From D towards DQG, one inequality at a time: boron trichloride (BCl₃), (8e, 8o)

The model geometry is planar D3h, with these bond lengths in Å: each B–Cl 1.74. H is the Coulomb Hamiltonian of 8 electrons in the 8 natural orbitals of a ¹A₁ CASSCF/cc-pVDZ solution, with 24 inner orbitals (11 a₁, 2 a₂, 3 b₁, 8 b₂) kept full. This finite model is defined by its integrals in double precision, and its lower bounds say nothing about the continuum.

Orbitals (C2v labels; main atomic weights; outer means beyond the valence shells):
1 (b₁): Cl1 3pπ
2 (a₁): σ(B–Cl2, B–Cl3); Cl2/Cl3 3p 67%, B 2s 22%
3 (b₂): σ(B–Cl2, B–Cl3); Cl2/Cl3 3p 71%, B 2p 27%
4 (a₁): σ(B–Cl1); Cl1 3p 71%, B 2p 14%
5 (a₁): σ*(B–Cl1); B 2s 29%, Cl1 3p 21%, non-valence 30%
6 (b₁): partly outer
7 (a₁): σ*(B–Cl2, B–Cl3); Cl2/Cl3 3p 26%, B 2p 26%, B 2s 18%, non-valence 20%
8 (b₂): σ*(B–Cl2, B–Cl3); B 2p 44%, Cl2/Cl3 3p 25%, non-valence 21%

The determinant Φ with occupations |22220000⟩ lies at −1403.3236 hartree. E is H's lowest singlet eigenvalue, in millihartree (mEh) from there, and −E will be called the correlation energy. Starting from the D lower bound, how much does each short violated inequality of type Q or G buy?

Energy bounds are rounded outwards (lower ones down, upper ones up). The gaps and percentages that follow come from the printed numbers.

⟨H⟩ is linear in the one- and two-electron density matrices (the moments), so its minimum under conditions that every state obeys is a lower bound, here certified in interval arithmetic. The minimizing moments are called the optimum. With annihilators a, occupations n = a†a and their total N, ⟨B†B⟩ ≥ 0 for any linear combination B of monomials aa (D), a†a† (Q) or a†a (G). The moments are spin-invariant, and obey the sum rules ⟨X(N − 8)⟩ = ⟨XS_z⟩ = 0 for X = 1 or a†a.

Full CI (492 ¹A₁ functions) gives a state Ψ with the leading weights |22220000⟩ 0.965, |12211100⟩ 0.0067, |21120011⟩ 0.0054, |22202000⟩ 0.0043, |02220200⟩ 0.0027, |22020002⟩ 0.0025 and occupations 1.985, 1.984, 1.984, 1.976, 0.022, 0.018, 0.017, 0.015. Ψ proves E ≤ −59.32 and is numerically exact, so a lower bound's gap to that is its own slack. D gives E ≥ −2957.7, a gap of 4886% of the correlation energy, and DQG gives E ≥ −63.50 (7.0%, in 0.1 s). Each step below finds a few monomials that expose a violation in the last optimum, imposes the condition on all their combinations (a small block of its matrix), and minimizes again. Progress is given as a share of the way from D to DQG. Moments are uncertified, and those of the D optimum include the occupations 0.000, 3.898, 0.006, 3.627, 0.357, 0.001, 0.108, 0.003.

Step 1. The optimum violates G on orbitals 2 [σ(B–Cl2, B–Cl3)] and 4 [σ(B–Cl1)]. For B = a†₂↑a₄↓, B†B = (1−n₂↑)n₄↓ = n₄↓ − n₂↑n₄↓ has the mean 0.007 in Ψ, but −5.257 in that optimum. Then E ≥ −2660.5, up by 297.2, and 10% of the way.

Step 2. The optimum violates G on orbitals 1 [Cl1 3pπ] and 2 [σ(B–Cl2, B–Cl3)]. For B = a†₂↑a₁↓, B†B = n₁↓(1−n₂↑) = n₁↓ − n₁↓n₂↑ has the mean 0.008 in Ψ, but −5.334 in that optimum. Then E ≥ −2571.1, up by 89.4, and 13% of the way.

Step 3. The optimum violates G on orbitals 3 [σ(B–Cl2, B–Cl3)] and 4 [σ(B–Cl1)]. For B = a†₄↑a₃↓, B†B = n₃↓(1−n₄↑) = n₃↓ − n₃↓n₄↑ has the mean 0.012 in Ψ, but −3.867 in that optimum. Then E ≥ −2336.5, up by 234.6, and 21% of the way.

Step 4. The optimum violates G on orbitals 1 [Cl1 3pπ] and 3 [σ(B–Cl2, B–Cl3)]. For B = a†₃↑a₁↓, B†B = n₁↓(1−n₃↑) = n₁↓ − n₁↓n₃↑ has the mean 0.008 in Ψ, but −2.563 in that optimum. Then E ≥ −1691.2, up by 645.3, and 44% of the way.

Step 5. The optimum violates Q on orbital 1 [Cl1 3pπ]. For B = a†₁↑a†₁↓, B†B = (1−n₁↑)(1−n₁↓) = 1 − n₁↑ − n₁↓ + n₁↑n₁↓ has the mean 0.004 in Ψ, but −1.823 in that optimum. Then E ≥ −1636.6, up by 54.6, and 46% of the way.

Step 6. The optimum violates G on orbitals 2, 3 [σ(B–Cl2, B–Cl3)] and 4 [σ(B–Cl1)]. Take B₁ = a†₂↑a₃↑ and B₂ = a†₄↑a₃↑.
rounded mean of | Ψ | after step 5
B₁†B₁ = (1−n₂↑)n₃↑ = n₃↑ − n₂↑n₃↑ | 0.007 | −0.479
B₂†B₂ = n₃↑(1−n₄↑) = n₃↑ − n₃↑n₄↑ | 0.012 | −0.532
B₁†B₂ = −n₃↑a†₄↑a₂↑ | 0.000 | 1.488
The last column's −0.532 for B₂ is already impossible, and the cross term makes it worse. For B = B₁ − B₂, ⟨B†B⟩ = −0.479 − 0.532 − 2×1.488 = −3.987, against 0.019 in Ψ. Then E ≥ −1577.4, up by 59.2, and 48% of the way.

Step 7. The optimum violates G on orbitals 1 [Cl1 3pπ] and 3 [σ(B–Cl2, B–Cl3)]. For B = a†₃↑a₁↑, B†B = n₁↑(1−n₃↑) = n₁↑ − n₁↑n₃↑ has the mean 0.008 in Ψ, but −0.850 in that optimum. Then E ≥ −1541.9, up by 35.5, and 49% of the way.

Step 8. The optimum violates G on orbitals 2 [σ(B–Cl2, B–Cl3)], 4 [σ(B–Cl1)] and 7 [σ*(B–Cl2, B–Cl3)]. Take B₁ = a†₂↑a₄↓ and B₂ = a†₇↑a₄↓.
rounded mean of | Ψ | after step 7
B₁†B₁ = (1−n₂↑)n₄↓ = n₄↓ − n₂↑n₄↓ | 0.007 | 0.000
B₂†B₂ = n₄↓(1−n₇↑) = n₄↓ − n₄↓n₇↑ | 0.980 | −0.261
B₁†B₂ = −n₄↓a†₇↑a₂↑ | 0.000 | 0.748
The last column's −0.261 for B₂ is already impossible, and the cross term makes it worse. For B = B₁ − B₂, ⟨B†B⟩ = 0.000 − 0.261 − 2×0.748 = −1.757, against 0.987 in Ψ. Then E ≥ −1525.1, up by 16.8, and 49% of the way.

Step 9. The optimum violates G on orbitals 1 [Cl1 3pπ] and 2 [σ(B–Cl2, B–Cl3)]. Take B₁ = a†₂↑a₁↓ and B₂ = a†₁↑a₂↓.
rounded mean of | Ψ | after step 8
B₁†B₁ = n₁↓(1−n₂↑) = n₁↓ − n₁↓n₂↑ | 0.008 | 0.000
B₂†B₂ = (1−n₁↑)n₂↓ = n₂↓ − n₁↑n₂↓ | 0.008 | −0.205
B₁†B₂ = a†₁↓a₂↑a†₁↑a₂↓ = −a†₁↑a†₁↓a₂↓a₂↑ | 0.000 | −0.922
The last column's −0.205 for B₂ is already impossible, and the cross term makes it worse. For B = B₁ + B₂, ⟨B†B⟩ = 0.000 − 0.205 − 2×0.922 = −2.049, against 0.016 in Ψ. Then E ≥ −1519.2, up by 5.9, and 50% of the way.

Step 10. The optimum violates G on orbitals 2, 3 [σ(B–Cl2, B–Cl3)]. Take B₁ = a†₂↑a₃↑ and B₂ = a†₃↓a₂↓.
rounded mean of | Ψ | after step 9
B₁†B₁ = (1−n₂↑)n₃↑ = n₃↑ − n₂↑n₃↑ | 0.007 | 0.209
B₂†B₂ = n₂↓(1−n₃↓) = n₂↓ − n₂↓n₃↓ | 0.008 | −0.069
B₁†B₂ = a†₃↑a₂↑a†₃↓a₂↓ = a†₃↑a†₃↓a₂↓a₂↑ | 0.003 | −1.297
The last column's −0.069 for B₂ is already impossible, and the cross term makes it worse. For B = B₁ + B₂, ⟨B†B⟩ = 0.209 − 0.069 − 2×1.297 = −2.454, against 0.021 in Ψ. Then E ≥ −1460.3, up by 58.9, and 52% of the way.

Some later steps, taken in the same way:
step | type | the block's lowest eigenvalue | E ≥ | of the way | gap over −E
15 | Q | −0.54 | −1073.1 | 65% | 1709%
20 | Q | −0.54 | −884.2 | 72% | 1391%
30 | G | −0.28 | −725.8 | 77% | 1124%
40 | G | −0.19 | −555.2 | 83% | 836%

At step 10, withdrawing the block of step 1, 2, 3, 4, 5, 6, 7, 8, 9 or 10 would cost under 0.1, under 0.1, 340.3, 241.9, 57.4, 13.0, 16.7, 78.1, 47.5 or 58.9 mEh. After step 40, the whole matrices still have an eigenvalue of −0.51 in Q and −1.9 in G.